Casimir inequalities for the spin-(½, 3/2, ½) Heisenberg ladder with decorated rungs

Each cell n ∈ ℤ has spins aₙ, bₙ and cₙ of lengths ½, 3/2 and ½ (ħ = 1), and

H = Σₙ [2 (aₙ·aₙ₊₁ + cₙ·cₙ₊₁) + 3 (aₙ·bₙ + bₙ·cₙ)].

Bound the ground-state energy per cell, e, in exact rationals by adding angular momenta.

Bounds and percentage ranges are rounded outwards (lower ends down, upper ends up), but a fraction's decimal after ≈ is rounded to the nearest. The gap and percentages come from the printed bounds.

Averaged over n, let x = ⟨aₙ·aₙ₊₁ + cₙ·cₙ₊₁⟩/2 and y = ⟨aₙ·bₙ + bₙ·cₙ⟩/2, so that e = 4x + 6y. A block here is two groups of spins, with one coupling inside each and one between them. The pairs in a group of total length A add up to [A(A + 1) − Σs(s + 1)]/2, and groups of lengths A ≥ B have a scalar product in [−B(A + 1), AB]. A block's lowest level, averaged over its images under the lattice's symmetries, is a linear inequality on the means, and a linear program combines these.

Single bonds give x ≥ −3/4 and y ≥ −5/4, so e ≥ −3 − 15/2 = −21/2 = −10.5.

Blocks of three spins:
- a₁·(b₁ + a₂) ≥ −½×(2 + 1), so x + y ≥ −3/2 (the last optimum had −2).
Then e = 4(x + y) + 2y ≥ −6 − 5/2 = −17/2 = −8.5. An optimal point is x = −1/4, y = −5/4. Such blocks of four, five or six gain nothing in x and y alone.

All two-group blocks of up to six among seven consecutive spins (ordered a₁, b₁, c₁, a₂, …), with 10 unknowns, stay at −17/2.

From above, take products of blocks in which two groups at full length are coupled to their least total spin. The projection theorem gives the moments, and a bond between blocks has their product. Periods of 1, 2 and 3 cells were searched.
- Single spins, repeated every two cells: point a₁, c₁, b₂ up and b₁, a₂, c₂ down. Then x = −1/4 and y = −3/4, so e ≤ −11/2 = −5.5.
- Pairs, repeated every two cells: couple b₁ with c₁ to total spin 1, pointing down, so that ⟨b₁·c₁⟩ = −5/4, ⟨bᶻ₁⟩ = −5/4 and ⟨cᶻ₁⟩ = 1/4; likewise b₂ with c₂, pointing up; point a₁ up and a₂ down. Then x = (−2×1/4 − 2×1/16)/4 = −5/32 and y = (−2×5/8 − 2×5/4)/4 = −15/16, so e ≤ −25/4 = −6.25.
- Up to five spins, repeated every two cells: couple b₁ with a₁ + c₁ (spin 1) to total spin ½, pointing up, so that, for example, ⟨a₁·b₁⟩ = −5/4, ⟨bᶻ₁⟩ = 5/6 and ⟨aᶻ₁⟩ = −1/6; likewise b₂ with a₂ + c₂, pointing down. Then x = −1/36 and y = −5/4, so e ≤ −137/18 ≈ −7.6111.

Numerically, locally translation-invariant density matrices on 9 spins certify e ≥ −7.970 (2 s for the best cluster tried), and a matrix-product state of bond dimension 32 certifies e ≤ −7.922 (2 s). The gap between the rational bounds −17/2 and −137/18 is 0.889, about 11% of |e| ≈ 7.922. By the numerical bounds, the rational lower bound's own error is 59 to 66% of that gap.

The matrix-product state has x = −0.1625 and y = −1.2120 (uncertified). Its excess over −17/2 is the sum of each inequality's slack times its multiplier:

inequality | slack | multiplier | product
x + y ≥ −3/2 | 0.1255 | 4 | 0.5020
y ≥ −5/4 | 0.0380 | 2 | 0.0760

These products, from the rounded means, add up to 0.5780.

With coupling J on the y bonds, e = 4x + 2Jy. Other blocks then matter too:
- a₂·(a₁ + a₃) ≥ −½×(1 + 1), so x ≥ −1/2.
- a₂·(a₁ + b₂ + a₃) ≥ −½×(5/2 + 1), so 2x + y ≥ −7/4.

J | optimal x, y | e ≥
0 to 1 | −1/2, −3/4 | −2 − (3/2)J
1 to 8 | −1/4, −5/4 | −1 − (5/2)J